Weighted Anderson clusters for the spin-½ Heisenberg ladder with unequal legs, and with ring exchange

Each cell n ∈ ℤ has spins aₙ and bₙ of length ½ (ħ = 1), and

H = Σₙ [aₙ·aₙ₊₁ + 1.5 bₙ·bₙ₊₁ + 2 aₙ·bₙ + 0.5 R(aₙ, bₙ, bₙ₊₁, aₙ₊₁)],

where R is the cyclic permutation of four spins plus its inverse. Bound the ground-state energy per cell, e, by sharing each coupling among its copies in a finite cluster, equally and then optimally.

Gaps come from the printed, rounded bounds.

If the translates of K add up to H, then e is at least K's lowest level. All bounds are verified and rounded outwards. On the consecutive sites a₁, b₁, a₂, b₂ (written a₁…b₂), equal shares give

K = a₁·a₂ + (3/2) b₁·b₂ + a₁·b₁ + a₂·b₂ + (1/2) R(a₁, b₁, b₂, a₂).

For total spin 1, with a₁ + b₁ and a₁ + b₁ + a₂ of lengths (0, ½), (1, ½) or (1, 3/2), the matrix is [[−1, −7√3/24, 5√6/12], [−7√3/24, −1/4, √2/4], [5√6/12, √2/4, −7/8]]. The sectors of K begin at −1.375 for total spin 0 (2 multiplets), −(9 + 2√17)/8 ≈ −2.156 for 1 (3) and 2.125 for 2 (1). So e ≥ −2.156.

On b₁…b₃, equal shares give

K = a₂·a₃ + (3/4) (b₁·b₂ + b₂·b₃) + a₂·b₂ + a₃·b₃ + (1/2) R(a₂, b₂, b₃, a₃).

The sectors of K begin at −2.248 for total spin ½ (5 multiplets), −1.862 for 3/2 (4) and 2.125 for 5/2 (1). The lowest is a root of 64λ⁴ + 264λ³ + 318λ² + 102λ − 13. So e ≥ −2.248.

The lowest multiplet has ⟨b₁·b₂⟩ = −0.51 and ⟨b₂·b₃⟩ = −0.11; ⟨a₂·b₂⟩ = −0.16 and ⟨a₃·b₃⟩ = −0.34. To first order, moving part of a positive coupling to a copy with a higher mean raises the level. Optimizing and rounding gives

K = a₂·a₃ + 0.2 b₁·b₂ + 1.3 b₂·b₃ + 1.1 a₂·b₂ + 0.9 a₃·b₃ + 0.5 R(a₂, b₂, b₃, a₃).

The sectors of K begin at −2.136 for total spin ½, −2.074 for 3/2 and 2.125 for 5/2. So e ≥ −2.136. This cluster's −2.135 in the table below uses the shares before rounding.

Matrix-product states of bond dimension χ give e ≤ −1.49999 (χ = 2), −1.623 (χ = 4), −1.686 (χ = 8), −1.695 (χ = 16), −1.699 (χ = 32) and −1.700 (χ = 48). For 12 of the 21 clusters tried, picked by their results, the table has the lower bound with equal shares, that level's total spin, and the bound with optimized shares. A gap is the distance to −1.700 as a fraction of that bound's depth below the infinite-temperature energy of 0.125.

cluster | spins | states | equal shares | total spin | gap | optimized | gap | time
a₁…b₂ | 4 | 16 | −2.156 | 1 | 25% | −2.156 | 25% | 0.01 s
b₁…b₃ | 5 | 32 | −2.248 | ½ | 30% | −2.135 | 24% | 0.02 s
a₁…b₃ | 6 | 64 | −1.940 | 1 | 13% | −1.858 | 8.7% | 0.02 s
b₁…b₄ | 7 | 128 | −1.994 | ½ | 16% | −1.847 | 8.1% | 0.02 s
a₁…b₄ | 8 | 256 | −1.947 | 0 | 14% | −1.844 | 7.9% | 0.08 s
b₁…b₅ | 9 | 512 | −1.927 | ½ | 12% | −1.820 | 6.6% | 0.1 s
a₁…b₅ | 10 | 1024 | −1.876 | 0 | 9.6% | −1.770 | 3.8% | 0.3 s
b₁…b₆ | 11 | 2048 | −1.876 | ½ | 9.6% | −1.769 | 3.8% | 1 s
a₁…b₆ | 12 | 4096 | −1.814 | 1 | 6.2% | −1.744 | 2.4% | 2 s
a₁…a₇ | 13 | 8192 | −1.840 | ½ | 7.7% | −1.744 | 2.4% | 2 s
a₁…b₇ | 14 | 16384 | −1.806 | 1 | 5.8% | −1.732 | 1.8% | 5 s
b₁…a₈ | 14 | 16384 | −1.847 | 1 | 8.1% | −1.744 | 2.4% | 9 s

So −1.732 ≤ e ≤ −1.700. The lower bound comes from the row a₁…b₇, by a separate certificate that is not printed. Optimized, a₁…b₅ already beats the −1.806 of 14 spins with equal shares. On b₁…b₆ optimizing gains 0.107. With the rest kept equal, reweighting aₙ·aₙ₊₁ alone recovers 9% of the unrounded gain; bₙ·bₙ₊₁ alone, 23%; aₙ·bₙ alone, 28%; R(aₙ, bₙ, bₙ₊₁, aₙ₊₁) alone, 1% (separate gains need not add up).

On a₁…b₇, the rounded shares below, listed from left to right, prove e ≥ −1.733. This cluster's −1.732 in the table above uses the shares before rounding. At the optimum, some state of the lowest level gives all copies of a term one mean. The means are uncertified.

term | copies' means at equal shares | new shares | common mean at the optimum | trial state
aₙ·aₙ₊₁ | −0.14, −0.24, −0.21, −0.21, −0.24, −0.14 | 0.07, 0.18, 0.25, 0.25, 0.18, 0.07 | −0.223 | −0.237
bₙ·bₙ₊₁ | −0.26, −0.27, −0.26, −0.26, −0.27, −0.26 | 0.1, 0.27, 0.38, 0.38, 0.27, 0.1 | −0.273 | −0.273
aₙ·bₙ | −0.53, −0.14, −0.34, −0.21, −0.34, −0.14, −0.53 | 0.06, 0.24, 0.44, 0.52, 0.44, 0.24, 0.06 | −0.292 | −0.293
R(aₙ, bₙ, bₙ₊₁, aₙ₊₁) | −1.22, −1.16, −1.12, −1.12, −1.16, −1.22 | 0.04, 0.09, 0.12, 0.12, 0.09, 0.04 | −1.031 | −0.935

Periodic rings have the uncertified energies per cell −1.6908 for 6 cells (above [−1.732, −1.700]), −1.6658 for 7 (above) and −1.7243 for 8 (inside).

With coupling J on R(aₙ, bₙ, bₙ₊₁, aₙ₊₁), the cluster b₁…b₃ has these rounded best shares. The upper bounds use χ ≤ 16.

J | equal-share bound | shares of bₙ·bₙ₊₁ | aₙ·bₙ | e ≥ | e ≤
0.25 | −1.882 | 0.25, 1.25 | 1, 1 | −1.722 | −1.596
0.75 | −2.710 | 0.25, 1.25 | 1, 1 | −2.633 | −2.000
1 | −3.192 | 0.25, 1.25 | 1, 1 | −3.131 | −2.371
1.5 | −4.172 | 0.25, 1.25 | 1, 1 | −4.129 | −3.157